Levels of the one-dimensional well 1/(1 + x²)², from integrals of the potential

On the whole line, H = −d²/dx² − g v(x), with v = 1/(1 + x²)². Write its levels as −κ², with κ₁ > κ₂ > …. Bound κ₁ for g = 0.4, 1.2, 2.9, 5, 10 and 25, using only integrals of v and its derivatives. Relative errors are in brackets.

Bounds are rounded outwards (lower ones down, upper ones up). Percentages come from the printed numbers.

The Faddeev–Zakharov trace identities say that Σκ = I₁ + m₀, Σκ³ = I₃ − 3m₂, Σκ⁵ = I₅ + 5m₄ and Σκ⁷ = I₇ − 7m₆. The I are the Korteweg–de Vries integrals below, and mₙ = −∫₀^∞ kⁿ ln|t(k)| dk/π, where t is the transmission amplitude. Since |t| ≤ 1, the mₙ are moments of a positive measure, and dropping them gives bounds that alternate in direction.

Here v′ = −4x/(1 + x²)³ and v″ = 4(5x² − 1)/(1 + x²)⁴. Over the whole line, and enclosed in interval arithmetic,
∫v = π/2 ≈ 1.5707963
∫v² = 5π/16 ≈ 0.9817477
∫v³ = 63π/256 ≈ 0.7731263
∫v⁴ = 429π/2048 ≈ 0.6580778
∫v′² = 7π/16 ≈ 1.374447
∫vv′² = 33π/128 ≈ 0.8099419
∫v″² = 81π/32 ≈ 7.952156

I₁ = (1/4)∫gv ≈ 0.3926991g
I₃ = (3/16)∫g²v² ≈ 0.1840777g²
I₅ = (5/32)∫(g³v³ − g²v′²/2) ≈ 0.1208010g³ − 0.1073787g²
I₇ = (35/256)∫(g⁴v⁴ − 2g³vv′² + g²v″²/5) ≈ 0.08997157g⁴ − 0.2214685g³ + 0.2174418g²

For g ≤ 2.9 there is exactly one level: I₁ > 0 requires one, a wall at x = 0 removes at most one, and a validated node count finds none on either side of it. So κ₁ lies above I₁ and I₅^(1/5) (if I₅ > 0), and below I₃^(1/3) and I₇^(1/7). Cauchy–Schwarz does better: m₂² ≤ m₀m₄ raises the lower bound, and m₄² ≤ m₂m₆ lowers the upper one. Errors are measured from the middle of the node count's interval.
- g = 0.4: the four integrals are about 0.157080, 0.0294524, −0.00944933 and 0.0229200. So κ₁ is above 0.157 (39%), and below 0.309 (21%) and 0.584 (128%). Cauchy–Schwarz leaves 0.187 (27%) to 0.291 (14%), and node counting gives 0.2556 < κ₁ < 0.2557.
- g = 1.2: the four integrals are about 0.471239, 0.265072, 0.0541188 and 0.116984. So κ₁ is above 0.471 (23%) and 0.558 (9.3%), and below 0.643 (4.5%) and 0.736 (20%). Cauchy–Schwarz leaves 0.589 (4.3%) to 0.627 (1.9%), and node counting gives 0.6153 < κ₁ < 0.6154.
- g = 2.9: the four integrals are about 1.13883, 1.54809, 2.04316 and 2.79081. So κ₁ is above 1.138 (1.5%) and 1.1536 (0.13%), and below 1.1569 (0.15%) and 1.1580 (0.25%). Cauchy–Schwarz leaves 1.1541 (0.089%) to 1.15546 (0.029%), and node counting gives 1.155125 < κ₁ < 1.155126.

With any number of levels, κ₁³ ≤ I₃, κ₁⁷ ≤ I₇ and κ₁² ≥ I₅/I₃. If κ₁³ has to exceed I₃/2, then κ₁⁵ + (I₃ − κ₁³)^(5/3) ≥ I₅ is stronger.
- g = 5: the four integrals are about 1.96350, 4.60194, 12.4157 and 33.9847. So κ₁ is below 1.6634 (0.52%) and 1.654836 (0.0020%), and above 1.642 (0.77%) and 1.65465 (0.0093%). As I₁ exceeds the best upper bound, there are at least two levels. Node counting gives 1.654803 < κ₁ < 1.654804, and numerically κ ≈ 1.6548 and 0.39726, whose cubes make up 99.8% of I₃.
- g = 10: the four integrals are about 3.92699, 18.4078, 110.063 and 699.991. So κ₁ is below 2.641 (3.7%) and 2.5495 (0.092%), and above 2.44 (4.2%) and 2.54699 (0.0069%). As I₁ exceeds the best upper bound, there are at least two levels. Node counting gives 2.547164 < κ₁ < 2.547165, and numerically κ ≈ 2.54716, 1.23239 and 0.200308, whose cubes make up 99.99% of I₃.
- g = 25: the four integrals are about 9.81748, 115.049, 1820.40 and 31820.6. So κ₁ is below 4.87 (12%) and 4.398 (1.0%), and above 3.97 (8.8%) and 4.24 (2.6%). As I₁ exceeds twice the best upper bound, there are at least three levels. Node counting gives 4.3527 < κ₁ < 4.3528, and numerically κ ≈ 4.3527, 2.9962, 1.7477, 0.70031 and 0.034491, whose cubes make up all but at most 0.01% of I₃.